Critical couplings of the tail 1/r⁵ with interior r, from Birman–Schwinger traces

In the continuum in three dimensions, H = −∇² − g v(r) (ħ = 1, mass ½), with v(r) = r for r < 1 and v(r) = 1/r⁵ beyond. Bound states with ℓ = 0 appear at couplings g₁ < g₂ < …. Bound the first two from the sums Tₙ = Σⱼ gⱼ⁻ⁿ, then repeat for ℓ = 1 and for ℓ = 2.

Bounds are rounded outwards (lower ones down, upper ones up). Percentages come from the printed numbers.

At zero energy and r < 1 the radial function is f, with f″ + 2f′/r = −g v f and f(0) = 1, and for r > 1 the decaying radial function is h/r, with h″ = −g v h and h(∞) = 1. They match when the Jost function D(g) = f h + (f′h − f h′), at r = 1, vanishes. In f = Σ(−g)ⁿfₙ and h = Σ(−g)ⁿhₙ, each order multiplies by v and then turns r^p into r^(p+2)/((p + 2)(p + 3)) inside, and r^(−p) into r^(2−p)/((p − 2)(p − 1)) outside. With D = Σ(−g)ⁿdₙ:

f₁ = r³/12 and h₁ = 1/(12r³), so at r = 1, f₁ = 1/12, f₁′ = 1/4, h₁′ = −1/4
d₁ = 1/3 + 1/3 = 2/3 ≈ 0.6666667
f₂ = r⁶/504 and h₂ = 1/(504r⁶), so at r = 1, f₂ = 1/504, f₂′ = 1/84, h₂′ = −1/84
d₂ = 1/72 + 7/144 + 1/72 = 11/144 ≈ 0.07638889
f₃ = r⁹/45360 and h₃ = 1/(45360r⁹), so at r = 1, f₃ = 1/45360, f₃′ = 1/5040, h₃′ = −1/5040
d₃ = 1/4536 + 5/3024 + 5/3024 + 1/4536 = 17/4536 ≈ 0.003747795
d₄ = 391/3810240, d₅ = 667/371498400

Decimals are shown rounded, and later steps use unrounded values. D is the determinant Π(1 − g/gⱼ) of a positive kernel, so T₁ = d₁, T₂ = d₁T₁ − 2d₂, and so on by Newton's identities:

T₂ = 4/9 − 11/72 = 7/24 ≈ 0.29166667
T₃ = 7/36 − 11/216 + 17/1512 = 13/84 ≈ 0.15476190
T₄ = 13/126 − 77/3456 + 17/6804 − 391/952560 = 7807/94080 ≈ 0.082982568
T₅ ≈ 0.044533294

Positivity means Tₙ^(−1/n) < g₁ < Tₙ₋₁/Tₙ. By Bonferroni's inequalities, the first zero of D cut off at order n is a lower bound for odd n and an upper one for even n. A validated node count gives 1.86321875 < g₁ < 1.86321876, and brackets give each printed bound's relative error, from the middle of that interval.

n | Tₙ^(−1/n) | Tₙ₋₁/Tₙ | zero at order n
1 | 1.50 (19%) | none | 1.50 (19%)
2 | 1.851 (0.66%) | 2.29 (23%) | 1.925 (3.3%)
3 | 1.86256 (0.035%) | 1.885 (1.2%) | 1.8603 (0.16%)
4 | 1.863173 (0.0025%) | 1.8650 (0.096%) | 1.863313 (0.0051%)
5 | 1.8632152 (0.00019%) | 1.86339 (0.0092%) | 1.8632166 (0.00012%)

Four traces also define a 2×2 Ritz problem, (T₁ − gT₂)(T₃ − gT₄) = (T₂ − gT₃)², or g² − (22992/569)g + 40880/569 = 0. Its roots G₁ ≈ 1.8640 and G₂ ≈ 38.544 give g₁ ≤ 1.86400, 2.3 times closer than T₃/T₄, and g₂ ≤ 38.6. Taking G₂⁻⁴ ≈ 4.53×10⁻⁷ out of T₄ gives g₁ ≥ 1.863175, barely above 1.863173. Taking G₁⁻² ≈ 0.28781 out of T₂ gives g₂ ≥ 16.1, which is 15% below the node count's g₂ ≈ 18.956.

For ℓ = 1, the divisors are (p + 2)(p + 5) and (p − 2)(p + 1), and D = f h + (f′h − f h′)/3:
f₁ = r³/18 and h₁ = 1/(18r³), so at r = 1, f₁ = 1/18, f₁′ = 1/6, h₁′ = −1/6
d₁ = 1/9 + 1/9 = 2/9 ≈ 0.2222222
f₂ = r⁶/972 and h₂ = 1/(972r⁶), so at r = 1, f₂ = 1/972, f₂′ = 1/162, h₂′ = −1/162
d₂ = 1/324 + 1/108 + 1/324 = 5/324 ≈ 0.01543210
f₃ = r⁹/104976 and h₃ = 1/(104976r⁹), so at r = 1, f₃ = 1/104976, f₃′ = 1/11664, h₃′ = −1/11664
d₃ = 1/26244 + 1/4374 + 1/4374 + 1/26244 = 7/13122 ≈ 0.0005334553
d₄ = 7/629856
T₂ = 4/81 − 5/162 = 1/54 ≈ 0.01851852
T₃ = 1/243 − 5/1458 + 7/4374 = 5/2187 ≈ 0.002286237
T₄ = 10/19683 − 5/17496 + 7/59049 − 7/157464 = 35/118098 ≈ 0.0002963640
Then g² − 90g + 3159/5 = 0, so 7.6216 ≤ g₁ ≤ 7.675 and, from T₂, 25.4 ≤ g₂ ≤ 82.4.

For ℓ = 2, the divisors are (p + 2)(p + 7) and (p − 2)(p + 3), and D = f h + (f′h − f h′)/5:
f₁ = r³/24 and h₁ = 1/(24r³), so at r = 1, f₁ = 1/24, f₁′ = 1/8, h₁′ = −1/8
d₁ = 1/15 + 1/15 = 2/15 ≈ 0.1333333
f₂ = r⁶/1584 and h₂ = 1/(1584r⁶), so at r = 1, f₂ = 1/1584, f₂′ = 1/264, h₂′ = −1/264
d₂ = 1/720 + 11/2880 + 1/720 = 19/2880 ≈ 0.006597222
f₃ = r⁹/199584 and h₃ = 1/(199584r⁹), so at r = 1, f₃ = 1/199584, f₃′ = 1/22176, h₃′ = −1/22176
d₃ = 1/71280 + 7/95040 + 7/95040 + 1/71280 = 5/28512 ≈ 0.0001753648
d₄ = 155/52690176
T₂ = 4/225 − 19/1440 = 11/2400 ≈ 0.004583333
T₃ = 11/18000 − 19/21600 + 5/9504 = 17/66000 ≈ 0.0002575758
T₄ = 17/495000 − 209/6912000 + 1/42768 − 155/13172544 = 51133/3252480000 ≈ 0.00001572123
Then g² − (285888/1783)g + 4164160/1783 = 0, so 15.881 ≤ g₁ ≤ 16.21 and, from T₂, 35.9 ≤ g₂ ≤ 144.2.

In these two cases node counts give g₁ ≈ 7.6274 and 15.927, and g₂ ≈ 33.034 and 49.900, so g₂/g₁ goes from 10.2 to 4.33 and 3.13. Bargmann's 1/T₁ now falls short of g₁ by 41% and 53%, and T₂^(−1/2) by 3.7% and 7.3%. These intervals don't order the second ℓ = 0 level and the first ℓ = 2 level, which the node count puts at g ≈ 18.956 and 15.927.